Moment hierarchy for the mixed-field Ising model on a modulated simple cubic lattice, J = (−1, 1, 0.3), g = 1.5, h = 1.2

Spins 1/2 with Pauli matrices X, Y, Z sit on an infinite simple cubic lattice with a periodic pattern of couplings. Its 3D cell has two sites (A, B), and A(1,0,0) is A shifted by (1,0,0) cells. Each cell's six bonds form three symmetry classes:
class 1, J₁ = −1: A–A(1,0,0) (making chains)
class 2, J₂ = 1: B–B(1,0,0) (making chains)
class 3, J₃ = 0.3: A–B, A–B(0,1,0), A–B(0,0,1), A–B(0,1,1) (making sheets)
H = Σ J ZᵢZⱼ − h Σ Xᵢ − g Σ Zᵢ counts each bond once, with g = 1.5 and h = 1.2. Bound the ground-state energy per site, e.

Bounds and proved ranges are rounded outwards (lower ends down, upper ends up). Gaps and percentages come from the printed numbers.

Let z₁, z₂, z₃ be the means of ⟨ZZ⟩ over each class, x(A), x(B) those of ⟨X⟩ over each letter's sites and m(A), m(B) those of ⟨Z⟩ over each letter's sites. Then e = −0.5 z₁ + 0.5 z₂ + 0.6 z₃ − 0.6 x(A) − 0.6 x(B) − 0.75 m(A) − 0.75 m(B). A site's X term anticommutes with its half of its bonds plus its Z term, of norm 3.1 at an A site and 3.1 at a B site. Their squares add, so e ≥ −(1/2)√(1.2² + 3.1²) − (1/2)√(1.2² + 3.1²) ≥ −3.3242.

Any state bounds e from above. These repeat a unit along the given cell vectors, perhaps with commuting or disjoint gates on top, so that interval arithmetic can evaluate them on the infinite lattice.
optimized unit | repeated by | e ≤
four unentangled spins | (2,0,0) (0,1,0) (0,0,1) | −2.0435
four spins with 12 commuting gates exp(−iθSᶻSᶻ), one a bond, in local axes | (2,0,0) (0,1,0) (0,0,1) | −2.0608
two 11-site clusters | (2,1,0) (2,−1,1) (1,−1,−2) | −2.0586
two 11-site clusters joined by four 4-site gates | (2,1,0) (2,−1,1) (1,−1,−2) | −2.0680

The matrix ⟨P†Q⟩ over any list of operators is positive semidefinite in every state. A ground state averaged over symmetries keeps its energy, so entries can be equated under translations and 16 point operations, and many vanish or coincide by spin symmetries and time reversal. Optimizing over the remaining entries, or moments, is a semidefinite program, whose dual certificate is verified in interval arithmetic. Lists are centred on A and B, with 1 included, and reach is the sum of an operator's sites' distances from the centre, in bonds. For example, with A, A(1,0,0), B, A(−1,0,0) as sites 0 to 3, the matrix's real part includes
P \ Q | Z₀ | Z₁ | Z₂ | Z₃ | iY₀
Z₀ | 1 | z₁ | z₃ | z₁ | x(A)
Z₁ | z₁ | 1 | ⟨Z₁Z₂⟩ | ⟨Z₁Z₃⟩ | 0
Z₂ | z₃ | ⟨Z₁Z₂⟩ | 1 | ⟨Z₁Z₂⟩ | 0
Z₃ | z₁ | ⟨Z₁Z₃⟩ | ⟨Z₁Z₂⟩ | 1 | 0
iY₀ | x(A) | 0 | 0 | 0 | 1

rung | operators added (how many at each centre) | moments | e ≥ | relative gap to −2.0680 | seconds
1 | X, Y, Z to reach 1 (21+21); H's own bond strings to reach 1 (6+6) | 64 | −2.1156 | 2.3% | <0.1
2 | X, Y, Z to reach 2 (75+75); H's own bond strings to reach 5 (114+114) | 588 | −2.0921 | 1.2% | 1
3 | other Pauli strings on bonds to reach 1 (48+48) | 1270 | −2.0809 | 0.62% | 3
4 | X, Y, Z to reach 3 (189+189); H's own bond strings to reach 7 (264+264) | 2842 | −2.0775 | 0.46% | 44

Starting from rung 3's −2.0809, each group of operators is either dropped or extended by one shell, and the extensions' gains were used to choose rung 4:
operators | e ≥ if dropped | next reach (how many) | moments | e ≥ if extended
X, Y, Z | −2.0932 | 3 (189+189) | 1974 | −2.0779
H's own bond strings | −2.0819 | 7 (264+264) | 2094 | −2.0792
other Pauli strings on bonds | −2.0921 | not run | – | –
Dropping X, Y, Z costs most, 0.0123 or 95% of that rung's gap. Of the extensions that were run, that of X, Y, Z gains most, 0.003 or 23% of that rung's gap.

Rung 4 raises the −3.3242 found by hand to −2.0775, with a separate certificate that isn't printed. So −2.0775 ≤ e ≤ −2.0680, which is 0.0245 to 0.0340 below the unentangled state's −2.0435. Diagonalizing 16 sites with periods (2,0,1) (2,0,−1) (0,2,0) gives an uncertified −2.0860, which the lower bound rules out for the infinite lattice. Minimizing and maximizing a mean under rung 3 and e ≤ −2.0680 bounds it too.
symmetry-averaged mean | rung 4, uncertified | best trial state | proved range
z₁ | 0.871 | 0.881 | 0.766 to 0.945
z₂ | −0.513 | −0.432 | −0.712 to −0.326
z₃ | 0.047 | 0.069 | not run
x(A) | 0.357 | 0.347 | not run
x(B) | 0.754 | 0.809 | not run
m(A) | 0.931 | 0.937 | not run
m(B) | 0.065 | 0.075 | −0.031 to 0.164
ZZ on A–A(0,1,0) (2 steps) | 0.868 | not run | 0.744 to 0.944
ZZ on A–B(1,0,0) (2 steps) | 0.070 | not run | −0.024 to 0.165
ZZ on A–A(1,1,0) (3 steps) | 0.867 | not run | 0.737 to 0.945
ZZ on A–B(0,−1,0) (3 steps) | 0.055 | not run | not run
ZZ on A–B(1,−1,0) (4 steps) | 0.067 | not run | not run

At other values of g, rung 3 and a state with commuting gates, its repeating unit and angles chosen afresh for each row, give these bounds, beside some of the rung's uncertified means:
g | e ≥ | e ≤ | relative gap | m(A) | m(B) | ZZ on A–A(0,1,0)
0 | −1.4981 | −1.4507 | 3.3% | 0.00 | 0.00 | 0.39
0.5 | −1.6391 | −1.6194 | 1.2% | 0.84 | −0.08 | 0.72
1 | −1.8458 | −1.8265 | 1.1% | 0.90 | −0.01 | 0.82
2 | −2.3431 | −2.3237 | 0.83% | 0.95 | 0.16 | 0.90
2.5 | −2.6381 | −2.6272 | 0.41% | 0.96 | 0.30 | 0.91
3.5 | −3.3422 | −3.3403 | 0.057% | 0.97 | 0.59 | 0.94